Local energies of the spin-(½, 1) XY chain with a field along z

Each cell n ∈ ℤ has spins aₙ and bₙ of lengths ½ and 1 (ħ = 1), and

H = Σₙ [−aˣₙbˣₙ − bˣₙaˣₙ₊₁ − 0.5 (aʸₙbʸₙ + bʸₙaʸₙ₊₁) − 0.25 (aᶻₙ + bᶻₙ)].

Bound the ground-state energy per cell, e, by Barta's inequality with Jastrow functions.

Bounds are rounded outwards (lower ones down, upper ones and ⟨H⟩ up). Gaps come from the printed bounds.

No off-diagonal element in the z basis is positive. The ground state is then nonnegative, so for any ψ > 0, e is an average of the local energy Hψ/ψ per cell over configurations, and at least its minimum. For spins of length s and z component m, put ψ = φ Π √binomial(2s, s + m). A step from m to m ± 1 then contributes s ∓ m in place of a square root. A pattern lists the sites in the order a₁, b₁, a₂, … and repeats. In patterns, +, 0 and − are m = 1, 0 and −1.

For φ = 1 the local energy is −0.875 on ↑+, −1.125 on ↑0, −1.375 on ↑−, −1.625 on ↓+ and −1.25 on ↑+↓+, and a search of all patterns finds nothing lower than −1.625.

For φ = Πₙ u^(aᶻₙ) v^(bᶻₙ) w^((bᶻₙ)²), lowering aᶻₙ and lowering bᶻₙ multiplies φ by u⁻¹ v⁻¹ w^(−2bᶻₙ + 1); lowering aᶻₙ and raising bᶻₙ, by u⁻¹ v w^(2bᶻₙ + 1); lowering bᶻₙ and lowering aᶻₙ₊₁, by u⁻¹ v⁻¹ w^(−2bᶻₙ + 1); lowering bᶻₙ and raising aᶻₙ₊₁, by u v⁻¹ w^(−2bᶻₙ + 1) (with the values before the move).

pattern | local energy | at u = 4/3, v = 3/2, w = 6/5
↑+ | −0.375 − 0.5u⁻¹v⁻¹w⁻¹ | −0.5833
↑0 | −0.125 − 0.25u⁻¹v⁻¹w − 0.75u⁻¹vw | −1.2875
↑− | 0.125 − 1.5u⁻¹vw⁻¹ | −1.2813
↓+ | −0.125 − 1.5uv⁻¹w⁻¹ | −1.2361
↓0 | 0.125 − 0.75uv⁻¹w − 0.25uvw | −1.2750
↑0↑− | −0.125u⁻¹v⁻¹w − 0.75u⁻¹vw⁻¹ − 0.375u⁻¹vw | −1.2844

Each piece of the local energy depends on at most two consecutive spins, so a configuration is a path through overlapping words, and the lowest is a cycle. The table shows a few, including the lowest from a search of them all, the pattern ↑0, so e ≥ −1.2875.

For φ = Πₙ u^(aᶻₙ) v^(bᶻₙ) w^(2 (aᶻₙbᶻₙ + bᶻₙaᶻₙ₊₁)), lowering aᶻₙ and lowering bᶻₙ multiplies φ by u⁻¹ v⁻¹ w^(−2bᶻₙ₋₁ − 2bᶻₙ − 2aᶻₙ₊₁ + 1); lowering aᶻₙ and raising bᶻₙ, by u⁻¹ v w^(−2bᶻₙ₋₁ − 2bᶻₙ + 2aᶻₙ₊₁ − 1); lowering bᶻₙ and lowering aᶻₙ₊₁, by u⁻¹ v⁻¹ w^(−2aᶻₙ − 2bᶻₙ − 2bᶻₙ₊₁ + 1); lowering bᶻₙ and raising aᶻₙ₊₁, by u v⁻¹ w^(−2aᶻₙ + 2bᶻₙ + 2bᶻₙ₊₁ − 1).

pattern | local energy | at u = 23/19, v = 23/18, w = 23/25
↑+ | −0.375 − 0.5u⁻¹v⁻¹w⁻⁴ | −0.8262
↑0 | −0.125 − 0.25u⁻¹v⁻¹ − 0.75u⁻¹v | −1.0783
↑− | 0.125 − 1.5u⁻¹vw⁴ | −1.0093
↓+ | −0.125 − 1.5uv⁻¹w⁴ | −1.1430
↑+↓+↑− | −0.125 − (1/6)u⁻¹v⁻¹w² − 0.5(u⁻¹v + uv⁻¹w²) | −1.144904
↑0↓+↓0 | −1/24 − (1/12)(u⁻¹v⁻¹w² + uvw⁴) − 0.25(u⁻¹vw⁻² + uv⁻¹) − 0.5uv⁻¹w² | −1.1292

With words of four spins, the search finds no cycle below the pattern ↑+↓+↑−, so e ≥ −1.1450.

A matrix-product state of bond dimension 16 gives e ≤ −1.06847. Each row below optimizes one factor for every product of z components of its type. Distances count places in the order above. The factors printed above were simplified, so a row of the same type can do better. A gap is the distance to −1.06847 as a fraction of |e| ≈ 1.06847.

products | factors | e ≥ | gap | some lowest patterns | ⟨H⟩ in ψ | time
one site | 3 | −1.265 | 18% | ↑0, ↑−, ↓+ | −1.000 | 0.01 s
pairs, distance ≤ 1 | 5 | −1.138 | 6.5% | ↓+, ↑0↓0, ↑0↓+↓0 | −1.0620 | 0.03 s
pairs, distance ≤ 2 | 7 | −1.103 | 3.2% | ↑0, ↓+, ↓− | −1.0668 | 0.05 s
pairs, distance ≤ 3 | 9 | −1.099 | 2.9% | ↓+, ↓−, ↑+↑0↓0 | −1.0664 | 0.1 s
pairs, distance ≤ 4 | 11 | −1.098 | 2.8% | ↑0, ↓+, ↓− | −1.0666 | 0.4 s
degree ≤ 4, distance ≤ 1 | 7 | −1.131 | 5.9% | ↑0, ↑+↓−, ↑0↓0 | −1.0624 | 0.04 s
degree ≤ 4, distance ≤ 2 | 17 | −1.091 | 2.1% | ↑0, ↓+, ↓− | −1.0673 | 0.2 s

So local energies and that state give −1.091 ≤ e ≤ −1.06847. The lower bound comes from the optimized factors of the row “degree ≤ 4, distance ≤ 2”, by a separate certificate that is not printed. For comparison, locally translation-invariant density matrices on six spins give e ≥ −1.06926 (0.3 s), a gap of 0.00079, which is 29 times narrower than the 0.02253 of local energies. Altogether, with those density matrices, −1.06926 ≤ e ≤ −1.06847.